Temple's bound with a proved gap for the cation of 2,1,3-benzothiadiazole in the Hubbard model

The neutral parent is C₆H₄N₂S, with the SMILES c1ccc2nsnc2c1. Its nine heavy atoms, numbered in that order, have one π orbital each, and the 10 bonds are 1–2–…–9, 1–9 and 4–8. The Hamiltonian is H = −t Σ hᵢⱼ + Σ εᵢnᵢ + U Σ nᵢ↑nᵢ↓, where hᵢⱼ = Σσ (c†ᵢσ cⱼσ + h.c.) hops along a bond. Here t = 1 and U = 0.5, so energies are in units of t. The site energy εᵢ is −0.5 on nitrogens 5 and 7, −1.25 on sulfur 6, and 0 elsewhere.

With nine π electrons and total spin 1/2, this finite lattice model has 8,820 multiplets, with energies E₀ ≤ E₁ ≤ …. We bound E₀ from both sides, using only products of the Hamiltonian with vectors.

Bounds are rounded outwards: lower ones (including Temple's ρ) down, and upper ones (the mean energies) up. Differences and percentages come from the printed numbers.

Temple's inequality says that a state with mean energy m and variance σ² gives E₀ ≥ m − σ²/(ρ − m), provided that m < ρ ≤ E₁. It follows from ⟨(H − E₀)(H − ρ)⟩ ≥ 0. A Ritz value for E₁ is an upper bound, so it can't serve as ρ. But the repulsion is positive, so no level Eⱼ falls as U grows, with the site energies held fixed, and at U = 0 all are known. The Hückel levels are −2.6981, −1.8671, −1.3262, −1.0469, −0.5656, 0.6018, 1.2380, 1.2603 and 2.1538. Listing their occupations from the lowest up, the free doublets begin:

level | occupations | energy
E₀ | 22221 | −14.4422
E₁ | 22212 | −13.9609
E₂ | 22122 | −13.6816
E₃ | 222201 | −13.2748
E₄ | 21222 | −13.1407
E₅–E₆ | 222111 | −12.7935

The free E₁ gives ρ = −13.961, but at U = 0.5 the best trial state has m = −13.344086, which is above it. So start from E₅ ≥ −12.794 and raise U in steps, with the start and the steps planned from the numerical low spectrum up to the final U. Eⱼ ≥ x means that at most j levels lie below x, so finding i of them in a window under x leaves at most j − i below the window, there and at all larger U. Residuals verify each value to 10⁻⁴ (0.1 s in all, without the planning).

U | known | eigenvalues found below that | conclusion
0.15 | E₅ ≥ −12.794 | −12.80293 | E₄ ≥ −12.804
0.2 | E₄ ≥ −12.804 | −12.8164 | E₃ ≥ −12.817
0.35 | E₃ ≥ −12.817 | −12.9029 | E₂ ≥ −12.903
0.45 | E₂ ≥ −12.903 | −12.9664 | E₁ ≥ −12.967

So ρ = −12.967 is valid at U = 0.5, whereas such a chain from E₃ or E₄ is estimated to end near −13.40 or −13.29. The trial states are Lanczos vectors grown from the free ground doublet, which has Σ⟨nᵢ↑nᵢ↓⟩ = 2×0.219 + 2×0.161 + 2×0.259 + 2×0.237 + 0.513 = 2.265, and so m ≈ −14.4422 + 0.5×2.265. The tridiagonal matrix begins with −13.31, −7.74, −7.43, −5.22, −5.17 on its diagonal and 0.42, 1.65, 2.73, 4.12 beside it. Lehmann's bound is Temple's for the vector of the same Krylov space that makes it highest. Widths are shares of the 0.0351 that m gains in all.

Lanczos steps | m ≥ E₀ | σ² | ρ − m | Temple | width | Lehmann | width
0 | −13.309 | 0.174 | 0.342 | −13.82 | 1456% | −13.82 | 1456%
1 | −13.3402 | 0.0150 | 0.3732 | −13.381 | 116% | −13.378 | 108%
2 | −13.34299 | 0.00378 | 0.37599 | −13.354 | 31% | −13.3508 | 22%
3 | −13.3435 | 0.00141 | 0.3765 | −13.3473 | 11% | −13.3461 | 7.4%
4 | −13.3438 | 0.000788 | 0.3768 | −13.3459 | 6.0% | −13.3449 | 3.1%
6 | −13.3439998 | 0.0002791 | 0.3769998 | −13.34475 | 2.1% | −13.34430 | 0.86%
8 | −13.344064 | 0.000108 | 0.377064 | −13.34436 | 0.84% | −13.344161 | 0.28%
10 | −13.344082 | 0.000022 | 0.377082 | −13.344141 | 0.17% | −13.344109 | 0.077%
12 | −13.344086 | 0.0000044 | 0.377086 | −13.344098 | 0.034% | −13.344092 | 0.017%

Taking E₀ ≈ −13.344086, after one step the upper bound is off by 0.0039 and Temple's by 0.037. The inequality allows the admixed states to sit at ρ, 0.377 above E₀, while their typical excitation energy σ²/(m − E₀) is 0.0150/0.0039 ≈ 3.8. The numerical E₁ ≈ −12.860 in place of ρ would narrow Temple's last bracket by a factor of 1.28. Temple's last bound is −13.344098, and Lehmann's best gives −13.344092 ≤ E₀ ≤ −13.344086. This doublet is nondegenerate, with the next at least 0.377086 higher.